Casimir bounds for Fe₁₆ as a 16-site fragment of the honeycomb lattice

Sites 1, 5, 7, 8, 9, 10, 12, 16 are Fe²⁺ (s = 2); sites 2, 3, 4, 6, 11, 13, 14, 15 are Fe³⁺ (s = 5/2). H = Σ J Sᵢ·Sⱼ over 16 bonds (model values, cm⁻¹):
J = 20 on 1–2, 2–3, 3–4, 4–5, 4–8, 6–10, 7–11, 9–13, 12–13, 13–14, 14–15, 15–16
J = 10 on 5–9, 7–8, 8–12, 9–10
Bound E₀, the lowest of its 6.6×10¹¹ energies, by splitting H into solvable pieces.

Bounds, including those in the coupled state's steps, are rounded outwards (lower ones down, upper ones up). Gaps, the slack and its shares come from the printed numbers.

If H is a sum of pieces, E₀ is at least the sum of their lowest eigenvalues. S(A) sums the spins on the sites A, so S(A)² = Σ s(s+1) + 2Σ Sᵢ·Sⱼ. Two such spins of sizes a and b, coupled to c (written a ⊗ b → c), have S(A)·S(B) = [c(c+1) − a(a+1) − b(b+1)]/2. Images are under (1 16)(2 15)(3 14)(4 13)(5 12)(6 11)(7 10)(8 9).

Minimizing each bond, E₀ ≥ −8×20×2×(5/2 + 1) − 4×20×(5/2)×(5/2 + 1) − 4×10×2×(2 + 1) = −2060. That would need S₄·S(3,5,8) = −8.75 − 2×7 = −22.75, below its minimum −18.75.

A star is a site with some of its neighbours. A linear program shares the couplings among stars:
  15 S₄·S(3,5,8) ≥ −15×(5/2)×(13/2 + 1) = −281.25; likewise S₁₃·S(9,12,14)
  5 S₈·S(4,7,12) ≥ −5×2×(13/2 + 1) = −75; likewise S₉·S(5,10,13)
  15 S₂·S(1,3) ≥ −15×(5/2)×(9/2 + 1) = −206.25; likewise S₁₅·S(14,16)
  5 S₃·S(2,4) ≥ −5×(5/2)×(5 + 1) = −75; likewise S₁₄·S(13,15)
  5 S₅·S(4,9) ≥ −5×2×(9/2 + 1) = −55; likewise S₁₂·S(8,13)
  5 S₇·S(8,11) ≥ −5×2×(9/2 + 1) = −55; likewise S₁₀·S(6,9)
  5 S₁·S₂ ≥ −5×2×(5/2 + 1) = −35; likewise S₁₅·S₁₆
  15 S₆·S₁₀ ≥ −15×2×(5/2 + 1) = −105; likewise S₇·S₁₁
Pairs in several pieces get their full J: 15 + 5 = 20 on 1–2, 2–3, 3–4, 4–5, 4–8, 6–10; 2×5 = 10 on 5–9, 7–8 (and pairs equivalent by symmetry). So E₀ ≥ −2×281.25 − 2×75 − 2×206.25 − 2×75 − 2×55 − 2×55 − 2×35 − 2×105 = −1775.

Any state's mean energy bounds E₀ from above. A collinear state with 2, 4, 6, 7, 9, 12, 14, 16 down satisfies every bond and gives −4×125 − 8×100 − 4×40 = −1460. In a coupled state Sᵢ acts as gᵢS(A) (projection theorem), with g = 1 at first. Joining A to B adds the energy K times the product S(A)·S(B), where K = Σ J gᵢgⱼ over the bonds between them:
  Align S(1,3) to 9/2: g = 4/9 for s = 2 and 5/9 for s = 5/2.
  Align S(5,8) to 4: g = 1/2.
  Align S(9,12) to 4: g = 1/2.
  Align S(14,16) to 9/2: g = 4/9 for s = 2 and 5/9 for s = 5/2.
  S(1,3) with S₂, 9/2 ⊗ 5/2 → 2: product (6 − 24.75 − 8.75)/2 = −13.75, K = 20×(4/9) + 20×(5/9) = 20, energy −275; g scales by (24.75 − 13.75)/6 = 11/6 and −5/6.
  S(1,2,3) with S(5,8), 2 ⊗ 4 → 6: product (42 − 6 − 20)/2 = 8, K = 0, energy 0; g scales by (6 + 8)/42 = 1/3 and 2/3.
  S(1,2,3,5,8) with S₄, 6 ⊗ 5/2 → 7/2: product (15.75 − 42 − 8.75)/2 = −17.5, K = 20×(55/162) + 2×20×(1/3) = 1630/81, energy −28525/81; g scales by (42 − 17.5)/15.75 = 14/9 and −5/9.
  S(14,16) with S₁₅, 9/2 ⊗ 5/2 → 2: product (6 − 24.75 − 8.75)/2 = −13.75, K = 20×(5/9) + 20×(4/9) = 20, energy −275; g scales by (24.75 − 13.75)/6 = 11/6 and −5/6.
  S(9,12) with S(14,15,16), 4 ⊗ 2 → 6: product (42 − 20 − 6)/2 = 8, K = 0, energy 0; g scales by (20 + 8)/42 = 2/3 and 1/3.
  S(9,12,14,15,16) with S₁₃, 6 ⊗ 5/2 → 7/2: product (15.75 − 42 − 8.75)/2 = −17.5, K = 2×20×(1/3) + 20×(55/162) = 1630/81, energy −28525/81; g scales by (42 − 17.5)/15.75 = 14/9 and −5/9.
  S₆ with S(9,12…16), 5/2 ⊗ 7/2 → 6: product (42 − 8.75 − 15.75)/2 = 8.75, K = 0, energy 0; g scales by (8.75 + 8.75)/42 = 5/12 and 7/12.
  S(1…5,8) with S₁₁, 7/2 ⊗ 5/2 → 6: product (42 − 15.75 − 8.75)/2 = 8.75, K = 0, energy 0; g scales by (15.75 + 8.75)/42 = 7/12 and 5/12.
  S(6,9,12…16) with S₁₀, 6 ⊗ 2 → 4: product (20 − 42 − 6)/2 = −14, K = 20×(5/12) + 10×(49/162) = 920/81, energy −12880/81; g scales by (42 − 14)/20 = 7/5 and −2/5.
  S(1…5,8,11) with S₇, 6 ⊗ 2 → 4: product (20 − 42 − 6)/2 = −14, K = 10×(49/162) + 20×(5/12) = 920/81, energy −12880/81; g scales by (42 − 14)/20 = 7/5 and −2/5.
  S(1…5,7,8,11) with S(6,9,10,12…16), 4 ⊗ 4 → 0: product (0 − 20 − 20)/2 = −20, K = 2×10×(343/810)×(343/810) > 3.586, energy < −71.7.
So E₀ ≤ −2×275 − 2×28525/81 − 2×12880/81 − 71.7 < −1644.0, with S = 0.

method | certified E₀ | relative gap to −1700.5
16 bonds | ≥ −2060.0 | 21%
+ 24 stars | ≥ −1775.0 | 4.4%
+ mixtures of S(A)², S(B)², S(A)·S(B) on pairs, ≤ 6 connected sites, stars or bicliques (0.7 s) | ≥ −1775.0 | 4.4%
SDP, ⟨O†O⟩ ≥ 0 for O linear in the spins (64 moments, <0.1 s) | ≥ −2099.4 | 23%
collinear | ≤ −1460.0 | 14%
coupled | ≤ −1644.0 | 3.3%
matrix-product state (80 multiplets kept, S = 0, 3 s) | ≤ −1700.5 | 0

Uncertified ⟨Sᵢ·Sⱼ⟩, averaged over images, in the matrix-product state (coupled state in brackets): −6.32 (−6.11) on 1–2, −7.18 (−7.64) on 2–3, −6.93 (−5.94) on 3–4, −5.75 (−5.83) on 4–5, −5.59 (−5.83) on 4–8, −4.40 (−3.59) on 5–9, −6.67 (−5.83) on 6–10, −3.71 (−4.23) on 7–8. The last split's slack, −1700.5 + 1775 = 74.5, divides among its pieces by how far their means in that state (from unrounded correlations) exceed their minima:
piece | mean | minimum | share with images
15 S₄·S(3,5,8) | −274.2 | −281.25 | 19%
5 S₈·S(4,7,12) | −68.6 | −75 | 17%
15 S₆·S₁₀ | −100.1 | −105 | 13%
5 S₃·S(2,4) | −70.6 | −75 | 12%
5 S₅·S(4,9) | −50.8 | −55 | 11%
15 S₂·S(1,3) | −202.5 | −206.25 | 10%
5 S₁·S₂ | −31.6 | −35 | 9%
5 S₇·S(8,11) | −51.9 | −55 | 8%
Rounding makes the shares total 99%.